Contact forces on a line: energy bounds for AAB, AAC and AABC with masses 2 : 1 : 1

Particles on a continuous line, at zero total momentum, have H = Σpᵢ²/2mᵢ − Σgᵢⱼ δ(xᵢ − xⱼ), with ħ = 1, masses m_A = 2, m_B = 1 and m_C = 1, and couplings g_AA = 3, g_AB = 3, g_AC = 4 and g_BC = 2. Like particles are bosons. Bound the bottom E of the spectrum of AAB, AAC and AABC, and test its stability.

Bounds given as decimals are rounded outwards (lower ones down, upper ones up), and decimal values of ε down. Percentages come from the printed numbers.

Pairs. If the kinetic energy is shared out as Σaᵢⱼpᵢⱼ², with pᵢⱼ conjugate to xᵢ − xⱼ, each attractive pair contributes at least −g²/4a. With μ the reduced mass, the naive a = 1/[2μ(N − 1)], for N particles, drops the pairs' overall motion, and Hall and Post's a = (mᵢ + mⱼ)/(2μΣm) does not. Their optimized version also mixes spectators' momenta into each pᵢⱼ (particles are numbered alphabetically). Percentages are gaps to the best upper bound, relative to its size.
For AAB, the attractive pairs AA and AB get a = (1/4, 3/8) and E ≥ −9 + 2 × (−6) = −21 (51%), or a = (2/5, 9/20) and E ≥ −45/8 + 2 × (−5) = −125/8 (12%). With p₁₂ = (p₁ − p₂)/2 and p₁₃ = (p₁ − p₃)/2 + (1/7)p₂, the shares can be a = (0.38185, 0.46313), rounded down, and E ≥ −15.61 (12%).
For AAC, the attractive pairs AA and AC get a = (1/4, 3/8) and E ≥ −9 + 2 × (−32/3) = −91/3 (49%), or a = (2/5, 9/20) and E ≥ −45/8 + 2 × (−80/9) = −1685/72 (15%). With p₁₂ = (p₁ − p₂)/2 and p₁₃ = (p₁ − p₃)/2 + (1/10)p₂, the shares can be a = (0.34375, 0.48828), rounded down, and E ≥ −22.93 (13%).
For AABC, the attractive pairs AA, AB, AC and BC get a = (1/6, 1/4, 1/4, 1/3) and E ≥ −27/2 + 2 × (−9) + 2 × (−16) − 3 = −133/2 (87%), or a = (1/3, 3/8, 3/8, 1/3) and E ≥ −27/4 + 2 × (−6) + 2 × (−32/3) − 3 = −517/12 (21%). With p₁₂ = (p₁ − p₂)/2, p₁₃ = (p₁ − p₃)/2 + (3/17)p₂ + (7/34)p₄, p₁₄ = (p₁ − p₄)/2 + (3/28)p₂ + (1/7)p₃ and p₃₄ = (p₃ − p₄)/2 − (1/14)(p₁ + p₂), the shares can be a = (0.2896, 0.3642, 0.4345, 0.2778), rounded down, and E ≥ −42.14 (18%).

Orderings. Cut space into the orderings of the particles, and split each contact's g into shares y and y′ for the two orderings that meet there. In one ordering, give the particles numbers u that step up by y from left to right. Completing the squares |∂ᵢΨ + 2mᵢuᵢΨ|², with Σmu shifted to 0, absorbs those shares and leaves the energy ε = −2[Σmu² − (Σmu)²/Σm], so E ≥ min ε. One choice is y = g/2. Another is Barta's, 2mᵢuᵢ = −∂ᵢ ln ψ for ψ = exp(−Σκᵢⱼ|xᵢ − xⱼ|) with κ = μg, and then ε is ψ's local energy. Mirror images are counted together.
For AAB, κ = 3 (AA) and 2 (AB).
ordering | ε for y = g/2 | 2mu from ψ | its ε
AAB | −63/5 | −5, 1, 4 | −29/2
ABA | −18 | −5, 0, 5 | −25/2
Halving is limited by ABA, where u = (0, 3/2, 3) and E ≥ −2[81/4 − (15/2)²/5] = −18 (29%). Barta's choice is limited by AAB, and gives E ≥ −29/2 (4.0%).
For AAC, κ = 3 (AA) and 8/3 (AC).
ordering | ε for y = g/2 | 2mu from ψ | its ε
AAC | −83/5 | −17/3, 1/3, 16/3 | −401/18
ACA | −32 | −17/3, 0, 17/3 | −289/18
Halving is limited by ACA, where u = (0, 2, 4) and E ≥ −2[36 − 10²/5] = −32 (57%). Barta's choice is limited by AAC, and gives E ≥ −401/18 (9.5%).
For AABC, κ = 3 (AA), 2 (AB), 8/3 (AC) and 1 (BC).
ordering | ε for y = g/2 | 2mu from ψ | its ε
AABC | −77/3 | −23/3, −5/3, 3, 19/3 | −719/18
AACB | −101/3 | −23/3, −5/3, 13/3, 5 | −671/18
ABAC | −461/12 | −23/3, −1, 7/3, 19/3 | −659/18
ABCA | −125/3 | −23/3, −1, 1, 23/3 | −547/18
ACAB | −629/12 | −23/3, −1, 11/3, 5 | −559/18
BAAC | −89/3 | −5, −11/3, 7/3, 19/3 | −671/18
Halving is limited by ACAB, where u = (0, 2, 4, 11/2) and E ≥ −2[265/4 − (31/2)²/6] = −629/12 (47%). Barta's choice is limited by AABC, and gives E ≥ −719/18 (12%).

Best shares. Maximizing min ε, with y + y′ ≥ g at each contact, is a convex problem, whose solution is rounded here. The last column compares its multipliers with the orderings' probabilities in the best one-term trial state, each rounded so that they add up to 1. For AAB:
ordering | y | ε | probability
AAB | 1.5, 1.68 | −13.95 | 0.731 / 0.723
ABA | 1.32, 1.32 | −13.94 | 0.269 / 0.277
So E ≥ −13.95, and with six decimals in y, E ≥ −13.9456 (0.062%, 0.05 s).
For AAC:
ordering | y | ε | probability
AAC | 1.5, 2.403 | −20.41 | 0.717 / 0.695
ACA | 1.597, 1.597 | −20.41 | 0.283 / 0.305
So E ≥ −20.41, and with six decimals in y, E ≥ −20.406 (0.29%, 0.01 s).
For AABC:
ordering | y | ε | probability
AABC | 1.5, 1.781, 1.516 | −35.65 | 0.152 / 0.144
AACB | 1.5, 2.413, 0.484 | −35.66 | 0.179 / 0.176
ABAC | 1.405, 1.219, 2.328 | −35.65 | 0.152 / 0.149
ABCA | 1.489, 1, 1.672 | −35.66 | 0.108 / 0.117
ACAB | 1.557, 1.587, 1.511 | −35.65 | 0.173 / 0.182
BAAC | 1.595, 1.5, 2.443 | −35.65 | 0.236 / 0.232
So E ≥ −35.66, and with six decimals in y, E ≥ −35.647 (0.13%, 0.03 s).

Upper bounds. The state exp(−Σ c × gap between neighbours) is continuous if each rate c depends only on the two groups that the gap separates, and an ordering then has weight Π1/c, as does its mirror image.
For AAB, ψ has c = 5 (A|AB) and 4 (B|AA), and the weighted mean of its ε gives E ≤ −195/14. Rates (5.1, 3.9) give −13.9327, and a sum of six such terms gives −13.9370 (0.2 s).
For AAC, ψ has c = 17/3 (A|AC) and 16/3 (C|AA), and the weighted mean of its ε gives E ≤ −20.28. Rates (5.8, 5.1) give −20.329, and a sum of six such terms gives −20.346 (0.2 s).
For AABC, ψ has c = 23/3 (A|ABC), 5 (B|AAC), 19/3 (C|AAB), 28/3 (AA|BC) and 26/3 (AB|AC), and the weighted mean of its ε gives E ≤ −35.53. Rates (7.8, 5, 6.1, 9.1, 8.8) give −35.579, and a sum of six such terms gives −35.599 (2.8 s).

Result. The same method bounds the fragments, whose energies are the break-up thresholds. For AAB, −13.9456 ≤ E ≤ −13.9370. The thresholds obey E(AA) ≥ −9/2 and E(AB) ≥ −3, so AAB is stable by at least 9.4. For AAC, −20.406 ≤ E ≤ −20.346. The thresholds obey E(AC) ≥ −16/3 and E(AA) ≥ −9/2, so AAC is stable by at least 15. For AABC, −35.647 ≤ E ≤ −35.599. The thresholds obey E(AAC) ≥ −20.406, E(AAB) ≥ −13.946, E(ABC) ≥ −11.696 and E(AC) + E(AB) ≥ −8.334, and the rest are no lower than the last, so AABC is stable by at least 15.